The ground-state spin of Cu₁₁ as an 11-site fragment of the body-centred cubic lattice

All 11 sites are Cu²⁺ (s = 1/2). H = Σ J Sᵢ·Sⱼ over 18 bonds (model values, cm⁻¹):
J = 30 on 3–6, 3–7, 4–9, 5–9, 9–10, 9–11
J = 20 on 2–6, 2–7, 4–8, 5–8, 6–9, 7–9
J = −20 on 1–4, 1–5, 2–4, 2–5, 8–10, 8–11
Without diagonalizing, which total spin from 1/2 to 11/2 has the least energy E(S)? M is the total Sᶻ.

Bounds are rounded outwards (lower ones down, upper ones up). Differences and the percentage come from the printed bounds.

Lieb–Mattis fails on the loop 2–4–9–6–2, with its 3 antiferromagnetic bonds. A best collinear state turns 6, 7, 8, 10, 11 down and frustrates 4–9, 5–9, for an energy −105 + 2×15 = −75 and |M| = 1/2.

S(A) sums the spins on the sites A, and a ⊗ b → c gives the sizes of two spins and of their sum. In a coupled state Sᵢ acts as gᵢS(A) (projection theorem), with g = 1 at first. Joining A to B adds the energy K times the product S(A)·S(B), where K = Σ J gᵢgⱼ over the bonds between them:
  Align S(2,3) to 1: g = 1/2.
  Align S(4,5) to 1: g = 1/2.
  Align S(6,7) to 1: g = 1/2.
  Align S(10,11) to 1: g = 1/2.
  S(2,3) with S(6,7), 1 ⊗ 1 → 0: product (0 − 2 − 2)/2 = −2, K = 2×20×(1/2)×(1/2) + 2×30×(1/2)×(1/2) = 25, energy −50.
  S(4,5) with S₈, 1 ⊗ 1/2 → 1/2: product (0.75 − 2 − 0.75)/2 = −1, K = 2×20×(1/2) = 20, energy −20; g scales by (2 − 1)/0.75 = 4/3 and −1/3.
  S(4,5,8) with S(10,11), 1/2 ⊗ 1 → 3/2: product (3.75 − 0.75 − 2)/2 = 0.5, K = −2×20×(−1/3)×(1/2) = 20/3, energy 10/3; g scales by (0.75 + 0.5)/3.75 = 1/3 and 2/3.
  S(4,5,8,10,11) with S₉, 3/2 ⊗ 1/2 → 1: product (2 − 3.75 − 0.75)/2 = −1.25, K = 2×30×(2/9) + 2×30×(1/3) = 100/3, energy −125/3; g scales by (3.75 − 1.25)/2 = 5/4 and −1/4.
  S₁ with S(4,5,8,9,10,11), 1/2 ⊗ 1 → 3/2: product (3.75 − 0.75 − 2)/2 = 0.5, K = −2×20×(5/18) = −100/9, energy −50/9.
So min E ≤ −50 − 20 + 10/3 − 125/3 − 50/9 = −1025/9, with S = 3/2 carried by S(1,4,5,8,9,10,11). A matrix-product state certifies E(3/2) ≤ −121.99. Any sector with a lower bound above that is out.

Split H − 40M into solvable pieces, whose minima add up to a lower bound. M′ is a piece's own M:
  −20 S₁·S₄ is least at 1/2 ⊗ 1/2 → 1: 20×(−0.25) = −5; likewise S₁·S₅
  −20 S₂·S₄ is least at 1/2 ⊗ 1/2 → 1: 20×(−0.25) = −5; likewise S₂·S₅
  20 S₄·S₈ − 20M′ is least at 1/2 ⊗ 1/2 → 0: 20×(−0.75) − 20×0 = −15; likewise S₅·S₈
  −20 S₈·S₁₀ is least at 1/2 ⊗ 1/2 → 1: 20×(−0.25) = −5; likewise S₈·S₁₁
  10 S₃·S(6,7) is least at 1/2 ⊗ 1 → 1/2: 10×(−1) = −10
  10 S₉·S(4,10,11) − 20M′ is least at 1/2 ⊗ 3/2 → 1: 10×(−1.25) − 20×1 = −32.5; likewise S₉·S(5,10,11)
  10 S₉·S(4,5,6,7,10) is least at 1/2 ⊗ 5/2 → 2: 10×(−1.75) = −17.5; likewise S₉·S(4,5,6,7,11)
  20 S(2,3)·S(6,7) − 40M′ is least at 1 ⊗ 1 → 1: 20×(−1) − 40×1 = −60
Bonds in several pieces get their full J: 20 + 10 = 30 on 3–6; 3×10 = 30 on 4–9, 9–10; 2×10 = 20 on 6–9 (and bonds equivalent by symmetry). The pieces' fields total 0 on 1; 40 on 2, 3, 6, 7; 2×20 = 40 on 4, 5, 8, 9, 10, 11. The field missing on single spins costs at most 40×(1/2) = 20. The sum is −2×5 − 2×5 − 2×15 − 2×5 − 10 − 2×32.5 − 2×17.5 − 60 − 20 = −250, so at M = S, E(S) ≥ −250 + 40S. That reaches −121.99 at S ≈ 3.20, and excludes S ≥ 7/2.

A moment bound minimizes ⟨H⟩ requiring only ⟨O†O⟩ ≥ 0 for spin polynomials O of a given degree (at degree 3, scalars and vectors on connected sites), and that S² acts as S(S+1) in the moments used. Optimality adds two facts about a sector's lowest state: ⟨[H, Sᵢ·Sⱼ×Sₖ]⟩ = 0, and ⟨[O, [H, O]]⟩ ≥ 0 for O = Σ c Sᵢ·Sⱼ. Certified bounds on E(S) (costs are for S = 3/2):
S | multiplets | degree 1 (31 moments, <0.1 s) ≥ | degree 2 (373, 0.2 s) ≥ | + optimality (373, 0.4 s) ≥ | + degree 3 (988, 2 s) ≥ | trial ≤
1/2 | 132 | −238.43 | −119.86 | −119.46 | −118.89 | −118.86
3/2 | 165 | −245.89 | −123.33 | −122.89 | −122.04 | −121.99
5/2 | 110 | −247.81 | −112.67 | −111.98 | −110.74 | −110.69
The spins not listed are already excluded.

Degree 1 removes none; degree 2 removes S = 1/2 and 5/2. E(3/2) is enclosed to 0.05 cm⁻¹ (0.041% of 121.99). So the ground state has S = 3/2, and not the collinear 1/2. The lowest level of another spin lies between −118.89 + 121.99 = 3.1 and −118.86 + 122.04 = 3.18 cm⁻¹ higher.

Uncertified mean ⟨Sᶻᵢ⟩ at M = S = 3/2 in the last relaxation (trial state in brackets): 0.43 (0.43) on {1}, 0.03 (0.03) on {2}, −0.05 (−0.05) on {3}, 0.30 (0.30) on {4,5}, 0.04 (0.04) on {6,7}, −0.08 (−0.08) on {8}, −0.27 (−0.27) on {9}, 0.39 (0.39) on {10,11}. Over all sites they add up to M, apart from rounding.